Relaxation rate of a facilitated spin chain with a softened constraint

In equilibrium the sites of an infinite chain independently hold 0 or 1, with probabilities 1/3 and 2/3. Site i is redrawn at rate 1 if at least one of the sets {i + 2}, {i − 2, i − 1}, {i − 2, i + 1} and {i − 1, i + 1} holds only 1's, and at rate 1/20 otherwise. Bound the generator's gap Δ.

All bounds are rounded outwards (lower ones down, upper ones up). The percentage width comes from the printed bounds, as does the percentage after “at least”, which is rounded down.

Minus the generator is H = Σhᵢ, where hᵢ = g(1 − average over site i), and the rate g depends on the context, which is written with a dot for that site. Comparison with independent sites gives Δ ≥ 1/20.

On 2 free sites (in parentheses) between fixed ones, the slowest blocks of H are
00(00,01,10,11)00: [[4,−2,−2,0], [−1,3,0,−2], [−1,0,3,−2], [0,−1,−1,2]]/60, eigenvalues 0, 1/20 (×2), 1/10
00(00,01,10,11)01: [[42,−40,−2,0], [−20,22,0,−2], [−1,0,41,−40], [0,−1,−20,21]]/60, eigenvalues 0, 1/20, 1, 21/20
00(00,01,10,11)10 (and 4 more with this spectrum): [[42,−2,−40,0], [−1,41,0,−40], [−20,0,60,−40], [0,−20,−20,40]]/60, characteristic polynomial x(x − 1)(60x² − 123x + 44), eigenvalues 0, 0.462, 1, 1.59
01(00,01,10,11)00: [[4,−2,−2,0], [−1,41,0,−40], [−1,0,41,−40], [0,−20,−20,40]]/60, characteristic polynomial x(60x − 41)(60x² − 85x + 6), eigenvalues 0, 0.0745, 41/60, 1.34
10(00,01,10,11)00: [[4,−2,−2,0], [−1,41,0,−40], [−1,0,3,−2], [0,−20,−1,21]]/60, characteristic polynomial x(20x − 1)(1200x² − 1320x + 101), eigenvalues 0, 1/20, (33 − √786)/60, (33 + √786)/60

On 3 free sites, the slowest blocks of H are
00(000,001,010,011,100,101,110,111)00: [[6,−2,−2,0,−2,0,0,0], [−1,43,0,−2,0,−40,0,0], [−1,0,5,−2,0,0,−2,0], [0,−1,−1,42,0,0,0,−40], [−1,0,0,0,5,−2,−2,0], [0,−20,0,0,−1,61,0,−40], [0,0,−1,0,−1,0,42,−40], [0,0,0,−20,0,−20,−20,60]]/60, eigenvalues 0, 0.0690, (47 − 9√17)/120, 0.126, 0.446, …
01(000,001,010,011,100,101,110,111)00: [[6,−2,−2,0,−2,0,0,0], [−1,81,0,−40,0,−40,0,0], [−1,0,43,−2,0,0,−40,0], [0,−20,−1,61,0,0,0,−40], [−1,0,0,0,43,−2,−40,0], [0,−20,0,0,−1,61,0,−40], [0,0,−20,0,−20,0,80,−40], [0,0,0,−20,0,−20,−20,60]]/60, eigenvalues 0, 0.102, 0.356, (52 − √83)/60, (52 + √83)/60, …
10(000,001,010,011,100,101,110,111)00: [[6,−2,−2,0,−2,0,0,0], [−1,43,0,−2,0,−40,0,0], [−1,0,43,−2,0,0,−40,0], [0,−1,−1,42,0,0,0,−40], [−1,0,0,0,5,−2,−2,0], [0,−20,0,0,−1,61,0,−40], [0,0,−20,0,−1,0,61,−40], [0,0,0,−20,0,−20,−20,60]]/60, eigenvalues 0, 0.0739, 0.115, (52 − √881)/60, 0.546, …

Upper bounds. A test function Σₓe^(ikx)uₓ gives Δ ≤ f/S, its Dirichlet form over its variance, per site. Below, [w] is 1 where the string w occurs and 0 elsewhere. For u = [0000] at k = 0, f sums probability × rate × |change|² over one direction of each move that contributes: 000(1→0)000 2/2187 × 1/60 × 16; 000(1→0)001 4/2187 × 1/60 × 9; 000(1→0)01 4/729 × 1/3 × 4; 000(1→0)10 4/729 × 1/60 × 1; 000(1→0)11 8/729 × 1/3 × 1; 100(1→0)000 4/2187 × 1/60 × 9; 100(1→0)001 8/2187 × 1/60 × 4; 100(1→0)01 8/729 × 1/3 × 1; 10(1→0)000 4/729 × 1/60 × 4; 10(1→0)001 8/729 × 1/60 × 1; 01(1→0)000 4/729 × 1/60 × 1; 11(1→0)000 8/729 × 1/3 × 1. S is the Fourier sum of the covariances at all distances, and both come from unrounded values. The best few distinct bounds from each length of string, with k the best multiple of π/2 or π/3 for each u:
u | mean | covariance at distance 0, 1, … | k | S | f | Δ ≤
[0] | 1/3 | 2/9 | 0 | 2/9 | 1487/7290 | 0.918
[00] | 1/9 | 8/81, 2/81 | 0 | 4/27 | 568/3645 | 142/135
[01] | 2/9 | 14/81, −4/81 | π | 22/81 | 2131/7290 | 1.08
[000] | 1/27 | 26/729, 8/729, 2/729 | 0 | 46/729 | 421/7290 | 421/460
[101] | 4/27 | 92/729, −16/729, 8/729 | π | 140/729 | 781/3645 | 781/700
[0000] | 1/81 | 80/6561, 26/6561, 8/6561, 2/6561 | 0 | 152/6561 | 658/32805 | 329/380
[00000] | 1/243 | 242/59049, 80/59049, 26/59049, 8/59049, … | 0 | 158/19683 | 0.006959 | 0.867
[000000] | 1/729 | 0.00137, 0.000455, 80/531441, 26/531441, … | 0 | 0.002717 | 0.002411 | 0.888
Optimizing u on 2, 3, 7, 9 sites (2, 4, 64, 256 parameters, 0.6 s) gives Δ ≤ 0.896, 0.760, 0.579, 0.565 at k = 0.

Lower bounds. Let εₘ be the least nonzero level of m consecutive terms with the worst fixed boundary. Terms more than 2 apart commute, so their products are ≥ 0, and ‖h‖ ≤ 1. Squaring the block and adding its translates, as Knabe did, then gives Δ ≥ (mεₘ − 2²)/(m − 2), which no length below makes positive. More flexibly, a semidefinite program makes Σᵢⱼhᵢhⱼ/(m − |i − j|) − γΣhᵢ/m + Y⊗1 − 1⊗Y ≥ 0 on the block, where Y acts on the excited states of m − 1 terms, within each class of strings that they connect. Over all translates Y cancels and only distant products are missing, so H² ≥ γH and Δ ≥ γ.
m | largest matrix | εₘ ≥ | that boundary | unknowns in Y | γ | seconds
3 | 8 | 0.0690 | 00…00 | 96 | 0.127 | 0.08
4 | 16 | 0.0934 | 00…00 | 448 | 0.223 | 0.2
5 | 32 | 0.1201 | 00…00 | 1920 | 0.286 | 2
6 | 64 | 0.1466 | 00…00 | 7936 | 0.350 | 79
7 | 128 | 0.1709 | 00…00 | – | not run | 0.08
8 | 256 | 0.1873 | 00…00 | – | not run | 0.4

What mattered at m = 5. Each version of that inequality is limited by a worst block state (uncertified), whose products at distance 0, 1, … add up to about the best γ, in units of its energy. With Y = 0 it has 1, 6, 18, 25, 50% of its energy on successive terms, whereas Y forces equal shares.
version | % of its energy in the leading contexts | products by distance | γ
Y = 0 | 11·00: 57, 00·00: 10, 10·00: 9, 11·10: 7, the rest: 17 | 0.7742, −0.2973, −0.5030, 0.0253, 0.0053 | 0.00448
no products beyond distance 2 | 00·00: 77, 00·01: 13, 01·10: 5, 00·10: 1, the rest: 4 | 0.242, −0.010, −0.086 | 0.145
full | 00·00: 93, 00·01: 5, 01·10: 1, the rest: 1 | 0.107, 0.045, 0.004, 0.069, 0.062 | 0.286

So 0.350 ≤ Δ ≤ 0.565, a width of 38% of the upper bound. The level ε₈ ≤ 0.1874, with 1, 2, 5, 8, 13, 19, 26, 26% of its energy on successive terms, lies at least 46% below Δ: the ends put it inside the bulk gap.